Extinction rate of a population with threshold infection, drift and death by isolation

Each site of an infinite chain is empty (0) or holds a particle (1). Strings of adjacent sites change as follows:
1 → 0 at rate 1
100 → 110, 001 → 011 and 101 → 111 at rate 0.5 each
01 → 10 at rate 0.5
010 → 000 at rate 0.25
Bound the gap α above the empty state: the supremum of the rates at which the mean particle number decays exponentially from every finite start.

Bounds are rounded outwards (lower ones down, upper ones up). Percentages come from the printed bounds.

Let [w] count the occurrences of a pattern w, with * for any site, and let a prime denote the expected rate of change. Empty sites can be eliminated, as in [10] = [1] − [11]. Then
[1]′ = −0.25[1] − 0.5[11] − 0.5[1*1] + 0.25[111]
[11]′ = [1] − 3.5[11] + 0.5[1*1]
[1*1]′ = 1.5[11] − 3.5[1*1] − 0.5[111] + 1.5[1**1] − 1.25[1*11] − 0.25[11*1] + 0.5[1111]
[111]′ = [11] + 0.5[1*1] − 5[111] + 0.5[11*1]

Lower bounds. These equations need not close. It is enough to find a combination F, at least a multiple of the particle number, with F′ ≤ −γF in every finite configuration; then α ≥ γ.
- F = [1] has F′ = −0.25[1] − 0.5[11] − 0.5[1*1] + 0.25[111]. On the configurations 1, 11, 101, 111, 1001, 1011, 1101, 1111, −F′/F is 0.25, 0.50, 0.50, 0.67, 0.25, 0.58, 0.58, 0.75. In general −F′ − 0.25F = 0.5[11] + 0.5[101] + 0.25[111] ≥ 0, so α ≥ 0.25.
- F = 50[1] − 8[11] = 42[1] + 8[01] has F′ = −20.5[1] + 3[11] − 29[1*1] + 12.5[111]. On the configurations 1, 11, 101, 111, 1001, 1011, 1101, 1111, −F′/F is 0.41, 0.41, 0.70, 0.54, 0.41, 0.62, 0.62, 0.60. In general −F′ − 0.41F = 0.28[11] + 29[101] + 16.5[111] ≥ 0, so α ≥ 0.41.
- F = 100[1] − 24[11] − 19[1*1] + 8[111] = 65[1] + 16[01] + 19[001] + 11[011] has F′ = −49[1] + 13.5[11] + 8.5[1*1] − 5.5[111] − 28.5[1**1] + 23.75[1*11] + 8.75[11*1] − 9.5[1111]. On the configurations 1, 11, 101, 111, 1001, 1011, 1101, 1111, −F′/F is 0.49, 0.48, 0.49, 0.49, 0.63, 0.50, 0.56, 0.51. In general −F′ − 0.48F = 0.01[1] + 1.61[101] + 1.29[111] + 0.99[0010] + 28.5[1001] + 3.76[1011] + 19.75[1101] + 5.5[1111] ≥ 0, so α ≥ 0.48.

Upper bounds. Ending the process once its particles span more than 3 sites only speeds the decay. The shapes 1, 11, 101, 111 then have the generator G = [[−2.25,1,0,0], [2,−3.5,0.5,1], [2.5,0.5,−5,0.5], [0,2,1,−4.5]]. The vector f = (9, 12, 8, 9) has −Gf = (8.25, 11, 7, 8.5) ≤ 0.945f, so α ≤ 0.945. Widths 2, 4, 6, 9, 12 with f optimized give 1.33, 0.726, 0.576, 0.519, 0.5070 (the last in 4 s).

An F with F′ ≥ −γF likewise gives α ≤ γ. Linear programs over the patterns up to each length, verified in integers, give:
length | α ≥ | α ≤ | seconds
1 | 0.250 | 1.00 | 0.2
2 | 0.411 | 0.894 | 0.2
3 | 0.486 | 0.668 | 0.2
4 | 0.4994 | 0.587 | 0.3
5 | 0.5027 | 0.549 | 0.4
6 | 0.5036 | 0.529 | 0.7
8 | 0.5040 | 0.5121 | 10

So 0.5040 ≤ α ≤ 0.5070, a width of 0.59% of the upper bound. Counts of single sites reach 49% of the upper bound.